Temple and Lehmann bounds for the Tietz potential in the s wave

In the continuum in three dimensions, H = −½∇² + V(r) in atomic units, with V(r) = −5/(r(1 + 2r)²). Bound the lowest level E with ℓ = 0, using N-term polynomials in r times r e^(−3.5r) or in r² times r e^(−3r²) as reduced radial functions. Errors are relative to the binding energy.

Bounds are rounded outwards (lower ones down, upper ones up). Errors and the gap come from the printed numbers.

Temple's bound, E ≥ ⟨H⟩ − σ²/(ρ − ⟨H⟩) with σ² = ⟨H²⟩ − ⟨H⟩², follows from (H − E)(H − ρ) ≥ 0. It needs a ρ above ⟨H⟩ and no higher than the rest of this sector's spectrum. Bargmann's limit on the number of levels, ∫ r max(−V, 0) dr/0.5 ≈ 5.000, doesn't exclude a second one, but a validated node count does, so ρ = 0. For reference, node counting gives −2.2679845 < E < −2.2679844. The tables give the N-term Ritz upper bound, that state's variance and Temple bound, and Lehmann's lower bound. Brackets give errors from the middle of the node count's interval.

For u = r e^(−3.5r), Hu/u = 3.5/r − 6.125 − 5/(r(1 + 2r)²). ⟨1/r⟩ = 7/2 = 3.5 and ⟨1/(r(1 + 2r)²)⟩ ≈ 1.6587048, so ⟨H⟩ ≈ −2.16852. The square is 12.25/r² − 42.875/r + 37.515625 − 35/(r²(1 + 2r)²) + 61.25/(r(1 + 2r)²) + 25/(r²(1 + 2r)⁴), so ⟨H²⟩ ≈ 300.125 − 150.063 + 37.516 − 576.637 + 101.596 + 304.992 ≈ 17.53 and σ² ≈ 12.83. Temple subtracts 12.83/2.169 ≈ 5.915.
With u normalized and ru added, the matrices of 1, H and H² are S ≈ [[1, 0.428571], [0.428571, 0.244898]], H ≈ [[−2.16852, −0.862291], [−0.862291, −0.0643281]] and G ≈ [[17.5283, 12.8231], [12.8231, 12.0451]]. From the unrounded entries, Ritz's equation is λ² − 2.34728λ − 9.86613 ≈ 0. Lehmann's bound, the best Temple bound in the span, is the root below ρ of det(G − ρH − λ(H − ρS)), here λ² − 8.49798λ − 77.3103 ≈ 0.
N | Ritz | its σ² | its Temple bound | Lehmann
1 | −2.168 (4.4%) | 12.83 | −8.09 (257%) | −8.09 (257%)
2 | −2.179 (3.9%) | 11.13 | −7.29 (221%) | −5.52 (143%)
3 | −2.2585 (0.42%) | 2.82 | −3.51 (55%) | −2.61 (15%)
4 | −2.2642 (0.17%) | 1.29 | −2.84 (25%) | −2.40 (5.8%)
6 | −2.26768 (0.013%) | 0.177 | −2.346 (3.4%) | −2.281 (0.57%)
8 | −2.267951 (0.0015%) | 0.0284 | −2.281 (0.57%) | −2.2696 (0.071%)
At N = 8 (1.4 s), the Ritz state's innermost 1% of probability carries 91% of σ², and its outermost 1% carries under 1%.

For u = r e^(−3r²), Hu/u = 9 − 18r² − 5/(r(1 + 2r)²). ⟨r²⟩ = 1/4 = 0.25 and ⟨1/(r(1 + 2r)²)⟩ ≈ 1.06777346, so ⟨H⟩ ≈ −0.838867. The square is 81 − 324r² + 324r⁴ − 90/(r(1 + 2r)²) + 180r/(1 + 2r)² + 25/(r²(1 + 2r)⁴), so ⟨H²⟩ ≈ 81.0000 − 81.0000 + 33.7500 − 96.0996 + 21.2442 + 102.7906 ≈ 61.6852 and σ² ≈ 60.982. Temple subtracts 60.982/0.83887 ≈ 72.70.
Adding r²u gives S ≈ [[1, 0.25], [0.25, 0.104167]], H ≈ [[−0.838867, −0.215117], [−0.215117, 0.192812]] and G ≈ [[61.6852, 3.68041], [3.68041, 3.29978]]. From the unrounded entries, Ritz's equation is λ² − 5.11172λ − 4.99245 ≈ 0. Lehmann's is λ² + 51.4809λ − 913.390 ≈ 0.
N | Ritz | its σ² | its Temple bound | Lehmann
1 | −0.8388 (63%) | 60.98 | −73.6 (3150%) | −73.6 (3150%)
2 | −0.8389 (63%) | 60.53 | −73.0 (3120%) | −65.5 (2790%)
3 | −1.48 (35%) | 64.7 | −45.2 (1890%) | −33.3 (1370%)
4 | −1.507 (34%) | 70.23 | −48.2 (2030%) | −31.8 (1300%)
6 | −1.739 (23%) | 77.9 | −46.6 (1950%) | −25.1 (1010%)
8 | −1.86 (18%) | 83.0 | −46.5 (1950%) | −21.9 (866%)
At N = 8 (1.2 s), the Ritz state's innermost 1% of probability carries 83% of σ², and its outermost 1% carries under 1%.

With ρ = 0, the tables give at best −2.2696 ≤ E ≤ −2.267951, a gap of 0.073%.